The order of the low levels of BHe₂⁷⁺ (isosceles triangle with apex angle 90°, R = 0.8 bohr)

Two electrons move in the continuum around fixed nuclei: B and He(2) are each a distance R from He(1), at an angle of 90°, where R = 0.8. In atomic units Ĥ = h₁ + h₂ + 1/r₁₂, with h = −∇²/2 − 5/r_B − 2/r_He(1) − 2/r_He(2). Energies omit the nuclear repulsion, 4/0.8 + 10/0.8 + 10/1.1314 ≈ 26.339. The point group is Cs, with B at (0.40, 0, 0), He(1) at (−0.32, −0.36, 0) and He(2) at (−0.68, 0.36, 0). Levels are numbered 1¹A′, 2¹A′, … in each sector. How much of their order can be proved?

Bounds are rounded outwards (lower ones down, upper ones up). Gaps come from the printed numbers.

The states of h below −2.01 are counted by the eigenvalues above 1 of its Birman–Schwinger kernel. Expanding that in 1950 Sturmians, with a bound on the rest, shows that eigenvalue number 30 is at most 0.966, so there are only 29: 19×a′ + 10×a″. Gaussian orbitals |i⟩ approximate those, and 7×a′ + 3×a″ more allow for correlation. Bounds on their residuals prove h ≥ Σ eᵢ|i⟩⟨i| − 2.01(1 − P), where P projects on all 39. These are the main ones used below, with their radius about the centre of charge, their mean inverse distance from each kind of centre (which shows where they sit) and their e:

orbital | √⟨r²⟩ | ⟨1/r_B⟩ | ⟨1/r_He(1)⟩ | ⟨1/r_He(2)⟩ | e
1a′ | 0.505 | 4.93 | 1.32 | 0.91 | −16.857
2a′ | 0.713 | 1.48 | 2.31 | 1.74 | −9.841
3a′ | 0.874 | 1.27 | 1.52 | 1.49 | −7.528
1a″ | 0.910 | 1.40 | 1.15 | 0.92 | −6.809
4a′ | 1.2 | 1.37 | 0.88 | 0.71 | −5.861
5a′ | 1.1 | 1.25 | 1.01 | 1.46 | −5.392
6a′ | 1.2 | 1.07 | 1.18 | 0.96 | −4.758

Without repulsion a configuration has its bare energy, the sum of its e. A state with an electron outside P is only known to lie above −16.857 − 2.01 = −18.867, a ceiling on every bound from these orbitals. Bazley's projection restores part of the repulsion: by Cauchy–Schwarz, 1/r₁₂ is at least the operator that is (Q r₁₂ Q)⁻¹ on a set Q of configurations and 0 elsewhere, so that replacement lowers every level. Here Q holds all 1521 products, and the true Ĥ in the same space gives upper bounds (32 s). Each gap is relative to the level's distance below the one-electron ion at −16.855.

level | leading configuration (uncertified) | its bare energy | lower | upper | gap
1¹A′ | (1a′)² 98% | −16.857 − 16.857 = −33.714 | −31.066 | −30.790 | 2.0%
1³A′ | 1a′ 2a′ over 99% | −16.857 − 9.841 = −26.698 | −25.557 | −25.535 | 0.25%
2¹A′ | 1a′ 2a′ 97% | −16.857 − 9.841 = −26.698 | −25.326 | −25.241 | 1.0%
2³A′ | 1a′ 3a′ 98% | −16.857 − 7.528 = −24.385 | −23.272 | −23.250 | 0.34%
3¹A′ | 1a′ 3a′ 97% | −16.857 − 7.528 = −24.385 | −23.170 | −23.123 | 0.75%
1³A″ | 1a′ 1a″ 98% | −16.857 − 6.809 = −23.666 | −22.488 | −22.463 | 0.45%
1¹A″ | 1a′ 1a″ 96% | −16.857 − 6.809 = −23.666 | −22.365 | −22.307 | 1.1%
3³A′ | 1a′ 4a′ 97% | −16.857 − 5.861 = −22.718 | −21.665 | −21.637 | 0.59%
4¹A′ | 1a′ 4a′ 95% | −16.857 − 5.861 = −22.718 | −21.543 | −21.466 | 1.7%
4³A′ | 1a′ 5a′ 96% | −16.857 − 5.392 = −22.249 | −21.268 | −21.234 | 0.78%
5¹A′ | 1a′ 5a′ 95% | −16.857 − 5.392 = −22.249 | −21.155 | −21.069 | 2.0%
5³A′ | 1a′ 6a′ 94% | −16.857 − 4.758 = −21.615 | −20.708 | −20.671 | 0.97%

The same calculation puts every other level at −20.656 or above, so exactly 6·1 + 6·3 = 24 states lie lower, counting each level's spin and spatial degeneracy. The proved order is 1¹A′ < 1³A′ < 2¹A′ < 2³A′ < 3¹A′ < 1³A″ < 1¹A″ < 3³A′ < 4¹A′ < 4³A′ < 5¹A′ < 5³A′.

Separate Temple–Lehmann bounds with correlated Gaussians narrow 1¹A′ to [−30.8046141, −30.8045697], 1³A′ to [−25.537962, −25.537240] and 1³A″ to [−22.46750, −22.46626].

Where one configuration makes up at least half of both a triplet and a singlet of the same symmetry, the best of these enclosures test Hund's rule. The means are those of the pure configuration in each spin:

configuration | levels | ⟨r₁₂⟩ | ⟨1/r₁₂⟩ | singlet − triplet | lower level
1a′ 2a′ | 1³A′, 2¹A′ | 0.968, 0.895 | 1.18, 1.50 | [0.211240, 0.296962] | triplet
1a′ 3a′ | 2³A′, 3¹A′ | 1.01, 0.952 | 1.17, 1.34 | [0.080, 0.149] | triplet
1a′ 1a″ | 1³A″, 1¹A″ | 0.950, 0.885 | 1.25, 1.47 | [0.10126, 0.16050] | triplet
1a′ 4a′ | 3³A′, 4¹A′ | 1.07, 1.04 | 1.12, 1.35 | [0.094, 0.199] | triplet
1a′ 5a′ | 4³A′, 5¹A′ | 1.19, 1.16 | 1.04, 1.22 | [0.079, 0.199] | triplet